Grand potential of free fermions on a three-dimensional net with coordination 6 and 8 at T = 1

The infinite net has sites A and B in each cell (r₁,r₂,r₃). The bonds are A–A(1,0,0), A–A(0,1,0), A–B, A–B(1,0,0), A–B(0,−1,0), A–B(0,0,−1), B–B(1,1,0) and their translates, where a bare letter means cell 0. Spinless fermions hop with the one-particle matrix h, whose elements are −1 on every bond, at zero chemical potential. With Boltzmann's constant 1, bound W = −T ln 2 − Ω, where Ω is the grand potential per site.

Bounds are rounded outwards (lower ones down, upper ones up), and the gaps between them come from the printed numbers. The factor by which the site weights grow is rounded up to a multiple of 1/2.

Over h's eigenvalues ε, Ω = ⟨ε⟩/2 − T⟨ln 2cosh(ε/2T)⟩. So W is the mean of g(x) = ln cosh((1/2)√x) over the spectrum of x = h². As a sum of T ln(1 + x/ν²) over Matsubara frequencies ν, g has derivatives of alternating sign. The absolute entries of h map the site weights (4, 3) to (28, 22), at most 15/2 times as much, so x ≤ 225/4.

Summing the squares in a row of hᵏ gives the diagonal of h²ᵏ.
At A, h²: 8×1² = 8; h⁴: 8² + 2×3² + 8×2² + 26×1² = 140; h⁶: 4×20² + 2×16² + 15² + 13² + 10² + 2×8² + 7×6² + 4×5² + 10×4² + 18×3² + 22×2² + 34×1² = 3530.
At B, h²: 6×1² = 6; h⁴: 6² + 6×2² + 26×1² = 86; h⁶: 2×16² + 15² + 3×13² + 8² + 4×7² + 3×6² + 4×5² + 4×4² + 18×3² + 22×2² + 38×1² = 2064.

For k = 0, 1, …, the moments mₖ = ⟨xᵏ⟩ begin 1, 7, 113, 2797, 87649, 3117717, 119350937, 4789751043. The means of (225/4 − x)xᵏ begin 197/4, 1123/4, 14237/4, 278729/4, 7250157/4, 224082577/4.

A Gauss, Radau or Lobatto rule replaces the spectrum by a few weighted nodes with the same moments up to order K, fixing none, one or both ends of x's range as nodes. The others are the roots of a polynomial that is orthogonal under the weight which vanishes at those ends. The rule integrates a Hermite interpolant of g, whose remainder has one sign, so rules with a node at 0 give lower bounds and the others upper bounds.
K = 1: Lobatto gives (197/225) g(0) + (28/225) g(225/4), so W ≥ 0.380.
   Gauss gives g(7), so W ≤ 0.699.
K = 2: Radau gives (64/113) g(0) + (49/113) g(113/7), so W ≥ 0.578.
   Radau gives 0.9743 g(1123/197) + 0.02571 g(225/4) ≈ 0.573 + 0.079, so W ≤ 0.652.
K = 3: Lobatto gives 0.4819 g(0) + 0.5082 g(12.68) + 0.009897 g(225/4) ≈ 0 + 0.567 + 0.030, so W ≥ 0.597.
   Gauss, from the roots of 32x² − 1003x + 3405, gives 0.8675 g(3.874) + 0.1325 g(27.47) ≈ 0.366 + 0.256, so W ≤ 0.622.
K = 4: Radau, from the roots of 3405x² − 148741x + 1040564, gives 0.3692 g(0) + 0.574250 g(8.74748) + 0.056583 g(34.936) ≈ 0 + 0.48024 + 0.12815, so W ≥ 0.6083.
   Radau, from the roots of 40620x² − 1024249x + 2903171, gives 0.80781 g(3.2545) + 0.18781 g(21.961) + 0.004383 g(225/4) ≈ 0.29184 + 0.31161 + 0.01340, so W ≤ 0.6169.
K = 5: Lobatto, from the roots of x² − 37.83x + 231.4, gives 0.3330 g(0) + 0.5856 g(7.673) + 0.07940 g(30.16) + 0.001991 g(225/4) ≈ 0 + 0.4407 + 0.1633 + 0.0061, so W ≥ 0.6101.
   Gauss, from the roots of 192071x³ − 10689391x² + 130760084x − 244641992, gives 0.674267 g(2.27765) + 0.293376 g(14.3176) + 0.032357 g(39.058) ≈ 0.17611 + 0.35829 + 0.07874, so W ≤ 0.6132.

Gaps are relative to the last row's midpoint, W ≈ 0.612, and some odd K are skipped.
K | W ≥ | W ≤ | gap/W
6 | 0.6113 | 0.6125 | 0.20%
7 | 0.61156 | 0.61199 | 0.070%
8 | 0.61172 | 0.61189 | 0.028%
10 | 0.611787 | 0.611811 | 0.0039%
12 | 0.6117956 | 0.6117994 | 0.00062%
14 | 0.61179697 | 0.61179757 | 9.8×10⁻⁵%
These rules and 14 exact moments took 0.2 s. The high-temperature series begins 7/8 − 113/192 + 2797/2880 − 1490033/645120 ≈ −1.052, with growing terms from the second on. At K = 8, knowing only x ≤ 225/2 gives W ≤ 0.61194, and having no ceiling W ≤ 0.61199, which multiply the gap by 1.3 and 1.6.

Now reverse the hopping's sign on the B–B(1,1,0) bonds.
At A, h²: 8×1² = 8; h⁴: 8² + 2×3² + 4×2² + 26×1² = 124; h⁶: 4×18² + 2×14² + 13² + 11² + 6² + 12×4² + 10×3² + 21×2² + 46×1² = 2426.
At B, h²: 6×1² = 6; h⁴: 6² + 2×2² + 26×1² = 70; h⁶: 2×14² + 13² + 11² + 2×9² + 2×4² + 10×3² + 21×2² + 54×1² = 1104.
The moments become 1, 7, 97, 1765, 37697, 895837, …, first differing at m₂. With the same K for both models, it takes K = 4 to prove that this lowers Ω, by W ≥ 0.6206 against the old bound, W ≤ 0.6169.